Band minimum with Rashba spin–orbit coupling and a Zeeman term, in a rectangular lattice with plane group pm

A spin-½ particle in the infinite plane has H = p² + 0.3 p₁σy − 0.3 p₂σx + 0.05 σz + V, where p₁ and p₂ are the components of −i∇ along ∇x and across it (on the side of ∇y), and

V = −0.4 C₁ + 0.2 C₂ + 0.3 C₃
C₁ = sin y
C₂ = cos x cos y
C₃ = cos x sin y

The coordinates are the phases bᵢ·r of the cell's reciprocal basis, so ∇² = ∂x² + 0.75∂y², with energies in units of ħ²b₁²/2m. Reciprocal vectors G = (h, j) have integer entries, and |G|² = h² + 0.75j². Bound its least energy E₁ over all Bloch vectors. Γ is the point k = 0.

Bounds are rounded outwards (lower ones down, upper ones up), and squared distances are rounded up. Percentages come from the printed numbers.

Term by term V ≥ −(0.4×1 + 0.2×1 + 0.3×1) = −0.9, and subdividing the cell proves V ≥ v = −0.729. First bound E₀, the least energy of p² + V, whose eigenfunction is positive and so fully symmetric.

function | t = p² | mean square
f₁ = 1 | 0 | 1
f₂ = sin y | 0.75 | 1/2
f₃ = cos x | 1 | 1/2
f₄ = cos x cos y | 1.75 | 1/4
f₅ = cos x sin y | 1.75 | 1/4
f₆ = cos 2y | 3 | 1/2
f₇ = cos x cos 2y | 4 | 1/4
f₈ = cos x sin 2y | 4 | 1/4

C₁f₁ = f₂
C₂f₁ = f₄
C₃f₁ = f₅
Vf₁ = −0.4 f₂ + 0.2 f₄ + 0.3 f₅
C₁f₂ = (1/2) f₁ − (1/2) f₆
C₂f₂ = (1/2) f₈
C₃f₂ = (1/2) f₃ − (1/2) f₇
Vf₂ = −0.2 f₁ + 0.15 f₃ + 0.2 f₆ − 0.15 f₇ + 0.1 f₈

Orthogonal to f₁ and f₂, p² + V ≥ t + v ≥ 0.75 − 0.729 = 0.021. So E = −0.129 is a lower bound if the Schur complement of p² + V − E on f₁ and f₂ is nonnegative. Each other function lowers that by at most the product of its couplings over t + v − E, which leaves [[a, b], [b, c]], with
a = 0.129 − 0.0325/1.15 ≥ 0.1007
c = 0.4395 − 0.01125/0.4 − 0.02/2.4 − 0.008125/3.4 ≥ 0.4006
b = −0.2
As a > 0 and ac ≥ b², E₀ ≥ −0.129. From above, f₁ + u f₂ has energy (−0.4 u + 0.375 u²)/(1 + 0.5 u²), and u = 0.47 gives E₀ ≤ −0.094. More functions give −0.11753 ≤ E₀ ≤ −0.11752.

Without V the least energy is min [p² − √(0.09 p² + 0.0025)] = −0.05, so E₁ ≥ −0.7790. Multiplying the minimizing spinor plane wave by that eigenfunction gives E₁ ≤ E₀ − 0.05 ≤ −0.1675. Completing squares, H = (p₁ + 0.15σy)² + (p₂ − 0.15σx)² − 0.045 + 0.05σz + V. A gauge field, even a matrix one, can't bring the kinetic energy below that of the spinor's modulus, so this diamagnetic inequality gives E₁ ≥ E₀ − 0.045 − 0.05 ≥ −0.2126. Or give a share s of p² to the spin terms and the rest to V, and add the two parts' least energies. These rows include the best of s = 0.1, 0.2, …, 0.9:

s | spin part ≥ | lattice part ≥ | E₁ ≥
0.1 | −0.2278 | −0.1290 | −0.3568
0.3 | −0.0834 | −0.1594 | −0.2428
0.5 | −0.0589 | −0.2066 | −0.2655

V's symmetries, with the spin turned to match and time reversed for each reflection, leave 1/2 of the zone, a quadrilateral with corners X = (1/2, 0), X′ = (−1/2, 0), S = (1/2, 1/2) and S′ = (−1/2, 1/2). Keep 82 spinor waves, and use H ≥ p² − 0.3 |p| − 0.779 on the rest, with |p| ≥ |G| − max |k|, in a Schur complement at energy 0.5, to get a lower matrix. Cut the domain into cells, and let μ be the lower matrix's least eigenvalue at k, which is at most the lowest band there. For any point c, μ − |k − c|² is concave in k, so its least value at the corners bounds the whole cell. With rounded entries, eight triangles give E₁ ≥ −0.2005:

corners | μ there | c | squared distance to c | least difference
(0, 0), X′, (−1/4, 1/8) | −0.1774, −0.0621, −0.1511 | (−0.13, 0) | 0.0169, 0.1369, 0.0262 | −0.1990
(0, 0), (−1/4, 1/8), (0, 1/4) | −0.1774, −0.1511, −0.1669 | (−0.06, 0.1) | 0.0111, 0.0366, 0.0205 | −0.1885
(0, 1/4), X′, S′ | −0.1669, −0.0621, −0.0306 | (−0.18, 0.21) | 0.0336, 0.1355, 0.1655 | −0.2005
(0, 1/4), (0, 1/2), S′ | −0.1669, −0.1458, −0.0306 | (−0.13, 0.32) | 0.0206, 0.0412, 0.1612 | −0.1918
(0, 1/4), S, (0, 1/2) | −0.1669, −0.0306, −0.1458 | (0.13, 0.32) | 0.0206, 0.1612, 0.0412 | −0.1918
(1/4, 1/8), (0, 0), (0, 1/4) | −0.1515, −0.1774, −0.1669 | (0.06, 0.1) | 0.0366, 0.0111, 0.0205 | −0.1885
X, (0, 0), (1/4, 1/8) | −0.0621, −0.1774, −0.1515 | (0.13, 0) | 0.1369, 0.0169, 0.0262 | −0.1990
X, S, (0, 1/4) | −0.0621, −0.0306, −0.1669 | (0.18, 0.21) | 0.1355, 0.1655, 0.0336 | −0.2005

Ritz's value at about (0.004, 0), found by the bisection below, gives E₁ ≤ −0.177304. The slack is the distance to the best upper bound, as a share of E₀ − E₁ ≈ 0.0598. Now bisect the worst cell repeatedly, each half keeping its parent's bound if that is better. Here the corner values and distances aren't rounded.

method | E₁ ≥ | slack | time
diamagnetic | −0.2126 | 59% | –
sharing, s = 0.3 | −0.2428 | 110% | –
two triangles | −0.3445 | 280% | 13 ms
eight triangles | −0.1993 | 37% | 79 ms
30 triangles | −0.1807 | 5.7% | 0.3 s
120 triangles | −0.177308 | 0.0067% | 1.4 s

So −0.177308 ≤ E₁ ≤ −0.177304. At Γ the band is at least −0.177302, so the minimum isn't there. The spin terms gain between 1.19 and 1.20 times what they do without V. At other couplings:

spin–orbit terms times | E₀ − E₁ | without V | a near-best k
0.5 | [0.0523, 0.0524] | 0.0500 | (0, 0)
1 | [0.0597, 0.0598] | 0.0500 | (0.004, 0)
1.5 | [0.0834, 0.0835] | 0.0630 | (0.19, 0)